A relativistic kinetic energy with a quartic potential in two dimensions

(a) A particle in two dimensions has H = √(p² + M²) + V with M = 0 and V = r⁴/4 + 2r² − 4r (ħ = c = 1). Enclose its lowest energy E₀ with angular momentum ℓ = 1.
(b) As in (a), with V = r⁴/2 + 2r² − 4r.
(c) As in (a), with V = 2r⁴ + 2r² − 4r.

Bounds are rounded outwards (lower ones down, upper ones up). Gaps and percentages come from the rounded numbers as printed.

(a) Writing ψ = re^(iθ)f(r) makes f a radial function in 4 dimensions, on which |p| acts as it does there. As e^(−t|p|) preserves positivity, Barta's |p| ≥ (|p|φ)/φ holds for φ > 0. On the Poisson kernel b(b² + r²)^(−5/2), and on its integral over b, |p| acts as −∂/∂b.

φ = (1 + r²)^(−3/2) gives |p| ≥ 3/(1 + r²). With U = V + 3/(1 + r²),
  (r² + 1)(U + 3/10) = r⁶/4 + 9r⁴/4 − 4r³ + 23r²/10 − 4r + 33/10 = r(r − 1)²(r³/4 + r²/2 + 3r + 3/2) + (55/24)(r − 6/5)² + r²/120 ≥ 0
so E₀ ≥ −3/10 = −0.3.

φ = (9/4 + r²)^(−5/2) gives |p| ≥ (6 − 2r²/3)/(9/4 + r²). With U = V + (6 − 2r²/3)/(9/4 + r²),
  (4r² + 9)(U + 1/6) = r⁶ + 41r⁴/4 − 16r³ + 16r² − 36r + 51/2 = (r − 1)²(r⁴ + 2r³ + 53r²/4 + 17r/2 + 137/12) + (25/3)(r − 13/10)² ≥ 0
so E₀ ≥ −1/6 > −0.17.

Upper bound. The state f = e^(−a²r²/2) has ⟨H⟩ = 3√π·a/4 + 3/(2a⁴) + 4/a² − 3√π/a. That is least near a = 1.40, and a = 4/3 gives E₀ ≤ √π + 243/512 + 9/4 − 9√π/4 = 1395/512 − 5√π/4 < 0.51.

So −0.17 ≤ E₀ ≤ 0.51, a gap of 30% of the height above M + min V (2.27). Numerically (uncertified) E₀ ≈ 0.447. On the same scale the lower bounds −0.30 and −0.17 miss it by 33% and 27%, and the upper by 2.8%.

(b) φ = (1 + r²)^(−3/2) gives |p| ≥ 3/(1 + r²). With U = V + 3/(1 + r²),
  (r² + 1)(U + 1/16) = r⁶/2 + 5r⁴/2 − 4r³ + 33r²/16 − 4r + 49/16 = r(r − 1)²(r³/2 + r² + 4r + 3) + 4(r − 7/8)² + r²/16 ≥ 0
so E₀ ≥ −1/16 > −0.07.

φ = (9/4 + r²)^(−5/2) gives |p| ≥ (6 − 2r²/3)/(9/4 + r²). With U = V + (6 − 2r²/3)/(9/4 + r²),
  (4r² + 9)(U − 1/12) = 2r⁶ + 25r⁴/2 − 16r³ + 15r² − 36r + 93/4 = (r − 1)²(2r⁴ + 4r³ + 37r²/2 + 17r + 55/6) + (64/3)(r − 13/16)² ≥ 0
so E₀ ≥ 1/12 > 0.08.

Upper bound. The state f = e^(−a²r²/2) has ⟨H⟩ = 3√π·a/4 + 3/a⁴ + 4/a² − 3√π/a. That is least near a = 1.54, and a = 3/2 gives E₀ ≤ 9√π/8 + 16/27 + 16/9 − 2√π = 64/27 − 7√π/8 < 0.82.

So 0.08 ≤ E₀ ≤ 0.82, a gap of 30% of the height above M + min V (2.48). Numerically (uncertified) E₀ ≈ 0.764. On the same scale the lower bounds −0.07 and 0.08 miss it by 34% and 28%, and the upper by 2.3%.

(c) φ = (1 + r²)^(−3/2) gives |p| ≥ 3/(1 + r²). With U = V + 3/(1 + r²),
  (r² + 1)(U − 5/8) = 2r⁶ + 4r⁴ − 4r³ + 11r²/8 − 4r + 19/8 = r(r − 3/4)²(2r³ + 3r² + 59r/8 + 43/8) + (677/128)(r − 2/3)² + 11r/384 + 7/288 ≥ 0
so E₀ ≥ 5/8 > 0.62.

φ = (1 + r²)^(−5/2) gives |p| ≥ (4 − r²)/(1 + r²). With U = V + (4 − r²)/(1 + r²),
  (r² + 1)(U − 14/15) = 2r⁶ + 4r⁴ − 4r³ + r²/15 − 4r + 46/15 = r(r − 4/5)²(2r³ + 16r²/5 + 196r/25 + 812/125) + (2041/375)(r − 3/4)² + 41r/6250 + 31/6000 ≥ 0
so E₀ ≥ 14/15 > 0.93.

Upper bound. The state f = e^(−a²r²/2) has ⟨H⟩ = 3√π·a/4 + 12/a⁴ + 4/a² − 3√π/a. That is least near a = 1.96, and a = 2 gives E₀ ≤ 3√π/2 + 3/4 + 1 − 3√π/2 = 7/4 = 1.75.

So 0.93 ≤ E₀ ≤ 1.75, a gap of 26% of the height above M + min V (3.12). Numerically (uncertified) E₀ ≈ 1.697. On the same scale the lower bounds 0.62 and 0.93 miss it by 35% and 25%, and the upper by 1.7%.